Bose–Hubbard model on the face-centred cubic lattice at fixed chemical potential: moment bootstrap

Each site of the infinite face-centred cubic lattice holds any number of bosons, n = b†b. A site has 12 neighbours.
H = −Σ_⟨ij⟩ (b_i†b_j + h.c.) + 20 Σ n_i(n_i − 1) − 15 Σ n_i.
Bound e, the lowest energy per site over all particle numbers.

Bounds and proved ranges are rounded outwards (lower ends down, upper ends up). Gaps come from the rounded bounds.

For a first lower bound, dropping (b_i − b_j)†(b_i − b_j) ≥ 0 from every bond leaves 20n(n − 1) − 27n on each site. For n = 0, 1, 2, … this convex function starts 0, −27, −14, 39, so e ≥ −27.

Trial states give the upper bounds −16.88 from a mean-field product with ⟨n⟩ = 1.03 and |⟨b⟩| = 0.77; −16.92 from a product of clusters of 4 sites.

The bootstrap works with the moments of a large periodic lattice's ground state, which stays a ground state when averaged over the space group, complex conjugation and the global phase. Let 1 be a neighbour of site 0, and average over the choices. Then
e = −15⟨n⟩ + 20⟨b†²b²⟩ − 12⟨b₀†b₁⟩.
Minimizing this under constraints that the ground state obeys gives a lower bound. For any operators O, the matrix ⟨O†O′⟩ is positive (positivity), and ⟨[H, O]⟩ = 0 (stationarity). As no O can lower the energy, the matrix G(O, O′) = ½⟨O†[H, O′] + O′†[H, O]⟩ is positive too (stability). For example,
G(b, b) = 15⟨n⟩ − 40⟨b†²b²⟩ + 12⟨b₀†b₁⟩
G(b†, b†) = −15 + 65⟨n⟩ + 40⟨b†²b²⟩ − 12⟨b₀†b₁⟩
G(n, n) = 12⟨b₀†b₁⟩
G(b², b²) = −10⟨b†²b²⟩ − 80⟨b†³b³⟩ + 24⟨b₀†²b₀b₁⟩
G(b†b², b†b²) = −25⟨b†²b²⟩ − 105⟨b†³b³⟩ − 40⟨b†⁴b⁴⟩ + 24⟨b₀†²b₀b₁⟩ + 12⟨b₀†³b₀²b₁⟩
G(b†², b†²) = 20 + 520⟨n⟩ + 490⟨b†²b²⟩ + 80⟨b†³b³⟩ − 48⟨b₀†b₁⟩ − 24⟨b₀†²b₀b₁⟩
G(b, b†b²) = −25⟨b†²b²⟩ − 40⟨b†³b³⟩ + 12⟨b₀†²b₀b₁⟩

The first rung is positivity for the operators 1, b₀², b₀³, and b, b† and n on site 0 and its 12 neighbours. Later rungs add stationarity and stability, which grow with the moments in use, and these groups of operators with their adjoints (not counting any that the first rung has):
hops (24 operators): b_i†b_j, n_j on bonds at site 0
cubics (122 operators): b_i, n_i b_i, n_i b_j, b_i†b_j² on the hops' bonds
pairs (49 operators): b_i², b_i b_j there
quartics (73 operators): b_i†²b_i², b_i†²b_i b_j, n_i n_j there
integers: ⟨O†(n₀ − m)(n₀ − m − 1)O′⟩ is positive, for m = 0…3 and O of degree 2 or less
Each dual certificate is checked in interval arithmetic. Its residual is controlled by a priori bounds ⟨b†ᵏbᵏ⟩ ≤ 1.7, 1.2, 0.54, 0.37, … for k = 1, 2, …, which follow from G(bᵏ, bᵏ) ≥ 0.

Each row keeps the earlier constraints. Where there was a choice, the first column shows the gap that each candidate would leave, and the best was taken. Gaps to −16.92 are relative to the size of the best trial state's hopping energy, which is 7.18.
gap if added | added | moments | largest matrix | e ≥ | gap | seconds (other candidates excluded)
– | first rung | 11 | 14 | −27.62 | 149% | 0.04
– | stationarity and stability | 19 | 14 | −27.62 | 149% | 0.03
hops 27%, cubics 26%, pairs 149%, quartics 97%, integers 149%* | cubics | 88 | 74 | −18.80 | 26% | 0.2
hops 16%, pairs 24%, quartics 16%, integers 19% | quartics | 203 | 87 | −18.06 | 16% | 0.6
hops 9.6%, pairs 15%, integers 15% | hops | 913 | 111 | −17.61 | 9.6% | 12
pairs 9.6%, integers 9.6% | integers | 913 | 111 | −17.61 | 9.6% | 16
– | pairs | 913 | 111 | −17.60 | 9.5% | 13
The last rung has 40 stationarity equations. Its gap is 21% without stability, 16%* without quartics, 14% without hops, 12% without cubics, 9.6% without integers, 9.6% without pairs and 9.6% without stationarity. An asterisk means that the solver stalled short of the optimum, and the entry is the best that was certified with those constraints or some of them.

Some optimal moments of the first and last rungs follow. They are uncertified, and quantities at an optimum use their unrounded values. Extremizing a moment on the last rung, with the energy held below the best trial state's, proves a range for it. A dash marks a first-rung moment that isn't in e, or a range that wasn't calculated.
moment | first rung | last rung | proved range
⟨n⟩ | 1.18 | 1.02 | 0.94 to 1.10
⟨b†²b²⟩ | 0.21 | 0.26 | 0.11 to 0.36
⟨b₀†b₁⟩ | 1.18 | 0.62 | 0.36 to 0.72
⟨n₀n₁⟩ | – | 1.024 | –
⟨b†³b³⟩ | – | 0.018 | –
At the last optimum, G(b, b†b²)² ≤ G(b, b) G(b†b², b†b²) reads 2.39² ≤ 12.4 × 1.76. The bounds leave open whether the density is exactly 1. Maximizing e under the same constraints, with no trial state, gives e ≤ −13.34. In all, −17.60 ≤ e ≤ −16.92. Fitted to the last rung's moments, the operator A ≈ b₀ + 2.54n₀b₀ − 0.12 Σ_j b_j + 0.022n₀ Σ_j b_j − 0.19 Σ_j n_j b_j has ⟨A†A⟩ = 0.00033 before rounding, against 1.0 for its first term alone, so its square is a nearly tight constraint.

With stationarity, stability, cubics, quartics and hops added, at other chemical potentials:
coefficient of Σ n | e ≥ | trial state's e | ⟨n⟩
5 | −1.76 | −1.50 | 0.32 to 0.53
−5 | −8.41 | −7.72 | 0.69 to 0.94
−25 | −29.00 | −28.27 | 1.12 to 1.40
−35 | −43.16 | −42.16 | 1.38 to 1.69